A one-dimensional cluster A₃BC with contact forces

The real line holds three bosons A of mass 4, one particle B of mass 1 and one particle C of mass 2. H = Σpᵢ²/2mᵢ + Σgᵢⱼδ(xᵢ − xⱼ) over ten pairs (ħ = 1), where g(AA) = 1, g(AB) = −2, g(AC) = −3 and g(BC) = 2. Is A₃BC stable, and where is the bottom E of its spectrum?

Decimal bounds, including those on the margin of stability, are rounded outwards (lower ones down, upper ones up). Percentages come from the printed bounds.

A pair of reduced mass μ has the cusp exp(−κ|x|), with κ = −μg: κ(AA) = −1 × 2 = −2, κ(AB) = 2 × 4/5 = 8/5, κ(AC) = 3 × 4/3 = 4 and κ(BC) = −2 × 2/3 = −4/3. So AB is bound at −½ × 8/5 × 2 = −8/5 and AC is bound at −½ × 4 × 3 = −6.

Hall–Post: the internal kinetic energy is the sum of the pairs' relative ones with weights (mᵢ + mⱼ)/15, and each weight divides that pair's energy. Dropping the AA and BC repulsion leaves E ≥ −3 × (8/5)/(1/3) − 3 × 6/(2/5) = −297/5 = −59.4000.

Barta: E is at least the least Hψ/ψ of any positive ψ. The product ψ of the ten cusps cancels every δ, and decays in each gap at the rate a = Σκ of the pairs spanning it. With vᵢ = −∂ᵢ ln ψ/mᵢ, the ten orderings up to reflection have
ordering | a | v | Hψ/ψ = −Σ½mv² | probability, rounded to sum to 1
AAABC | 8/5, 36/5, 84/5, 32/3 | −2/5, −7/5, −12/5, 92/15, 16/3 | −4726/75 | 0.0034
AAACB | 8/5, 36/5, 84/5, 52/15 | −2/5, −7/5, −12/5, 20/3, 52/15 | −4966/75 | 0.0105
AABAC | 8/5, 36/5, 64/15, 32/3 | −2/5, −7/5, 44/15, −8/5, 16/3 | −3158/75 | 0.0135
AABCA | 8/5, 36/5, 64/15, 8/5 | −2/5, −7/5, 44/15, 4/3, 2/5 | −266/25 | 0.0898
AACAB | 8/5, 36/5, 28/15, 52/15 | −2/5, −7/5, 8/3, −2/5, 52/15 | −442/25 | 0.0948
AACBA | 8/5, 36/5, 28/15, 8/5 | −2/5, −7/5, 8/3, 4/15, 2/5 | −878/75 | 0.2054
ABAAC | 8/5, 28/15, 64/15, 32/3 | −2/5, −4/15, −3/5, −8/5, 16/3 | −866/25 | 0.0520
ABACA | 8/5, 28/15, 64/15, 8/5 | −2/5, −4/15, −3/5, 4/3, 2/5 | −238/75 | 0.3466
ACAAB | 8/5, 64/15, 28/15, 52/15 | −2/5, −4/3, 3/5, −2/5, 52/15 | −686/75 | 0.1600
BAAAC | 52/15, 28/15, 64/15, 32/3 | −52/15, 2/5, −3/5, −8/5, 16/3 | −3046/75 | 0.0240
The least value, in AAACB, proves E ≥ −4966/75 ≥ −66.2134. The probabilities go as 1/Πa, and averaging with their unrounded values gives E ≤ −11.8553.

The v need not be a gradient. Squaring ∂ᵢ + mᵢvᵢ proves E ≥ −max Σ½mv² whenever the separation speeds of two neighbours, before and after their exchange, add up to at least −2g: −2 for AA, 4 for AB, 6 for AC and −4 for BC. The optimum rounds to this, with v reversed and negated in mirror images.
ordering | v | Σ½mv²
AAABC | 0, −0.68, −1.68, 4.15, 2.64 | 22.15045
AAACB | 0, −0.64, −1.64, 3.87, 1.38 | 22.1275
AABAC | −0.57, −1.57, 1.62, −0.21, 3.89 | 22.1121
AABCA | −0.98, −1.98, 1.91, 0.38, 2.28 | 22.12685
AACAB | −1, −2, 1.12, 1.61, 3.35 | 22.04985
AACBA | −0.98, −1.98, 2.17, −0.3, 1.96 | 22.1987
ABAAC | −1.49, −0.52, 0.29, −0.71, 4.05 | 22.1543
ABACA | −2.02, −0.83, −0.72, 1.13, 2.37 | 22.05275
ACAAB | −2.19, −1.36, 1.52, 0.52, 3.33 | 22.14785
BAAAC | −2.45, 0.58, −0.42, −1.42, 3.75 | 22.12215
In BAAAC, for instance, BA has 3.03 + 0.97 = 4 with ABAAC, AA has 2 × (−1) = −2 and AC has 5.17 + 0.83 = 6 with BAACA. Hence E ≥ −22.1987.

For an upper bound, let the rate in a gap depend freely on the two groups that it separates: a = 5.1 for A–A₂BC, 3.3 for B–A₃C, 8.7 for C–A₃B, 9.7 for A₂–ABC, 5.4 for AB–A₂C, 7.4 for AC–A₂B and 13.5 for BC–A₃.
ordering | probability, rounded to sum to 1 | v | Σ½mv² | contacts Σga
AAABC | 0.0238 | −1.275, −1.15, −0.95, 4.8, 4.35 | 38.14 | 5.1 + 9.7 − 27 + 17.4 = 5.2
AAACB | 0.0628 | −1.275, −1.15, −0.95, 5.1, 3.3 | 39.16 | 5.1 + 9.7 − 40.5 + 6.6 = −19.1
AABAC | 0.0434 | −1.275, −1.15, 2.3, −0.325, 4.35 | 27.68 | 5.1 − 19.4 − 14.8 − 26.1 = −55.2
AABCA | 0.0741 | −1.275, −1.15, 2.3, 1.15, 1.275 | 13.12 | 5.1 − 19.4 + 14.8 − 15.3 = −14.8
AACAB | 0.1569 | −1.275, −1.15, 2.15, 0.525, 3.3 | 16.52 | 5.1 − 29.1 − 16.2 − 6.6 = −46.8
AACBA | 0.1016 | −1.275, −1.15, 2.15, 0.3, 1.275 | 13.82 | 5.1 − 29.1 + 10.8 − 10.2 = −23.4
ABAAC | 0.0780 | −1.275, −0.3, −0.5, −0.325, 4.35 | 22.93 | −10.2 − 10.8 + 7.4 − 26.1 = −39.7
ABACA | 0.1331 | −1.275, −0.3, −0.5, 1.15, 1.275 | 8.370 | −10.2 − 10.8 − 22.2 − 15.3 = −58.5
ACAAB | 0.2057 | −1.275, −1.15, 0.5, 0.525, 3.3 | 11.07 | −15.3 − 22.2 + 5.4 − 6.6 = −38.7
BAAAC | 0.1206 | −3.3, −0.525, −0.5, −0.325, 4.35 | 25.63 | −6.6 + 5.4 + 7.4 − 26.1 = −19.9
The unrounded entries give E ≤ −17.7288, and sums of 3, 8 and 24 such functions, with identical particles told apart and then symmetrized, give −18.2609, −18.7143 and −18.8548 (4.0 s).

Against E ≤ −18.8548, relative gaps are 215% for Hall–Post, 251% for Barta and 17% for the unrounded v, whose bound is −22.1200 (30 ms). Dropping the AA repulsion lowers that to −27.978. Dropping the BC repulsion lowers that to −25.788. Uncertified, the optimum's multipliers (and the trial state) give probability 0.156 (0.191) to ACAAB, 0.149 (0.167) to AACAB and 0.183 (0.121) to BAAAC, the trial state's three likeliest orderings, while ⟨δ⟩ is 1.10 (1.94) for AA, 1.95 (2.03) for AB, 4.29 (3.82) for AC and 1.40 (1.50) for BC.

The same bound on the fragments gives thresholds of at least −17.9687 for B + A₃C, at least −14.0985 for A + A₂BC, at least −13.8500 for AB + A₂C, at least −9.6942 for AC + A₂B, at least −6.3077 for A₂ + ABC, at least −5.5629 for C + A₃B and 0 for BC + A₃. So A₃BC is stable, by at least 0.8861, or about 4.7% of |E|.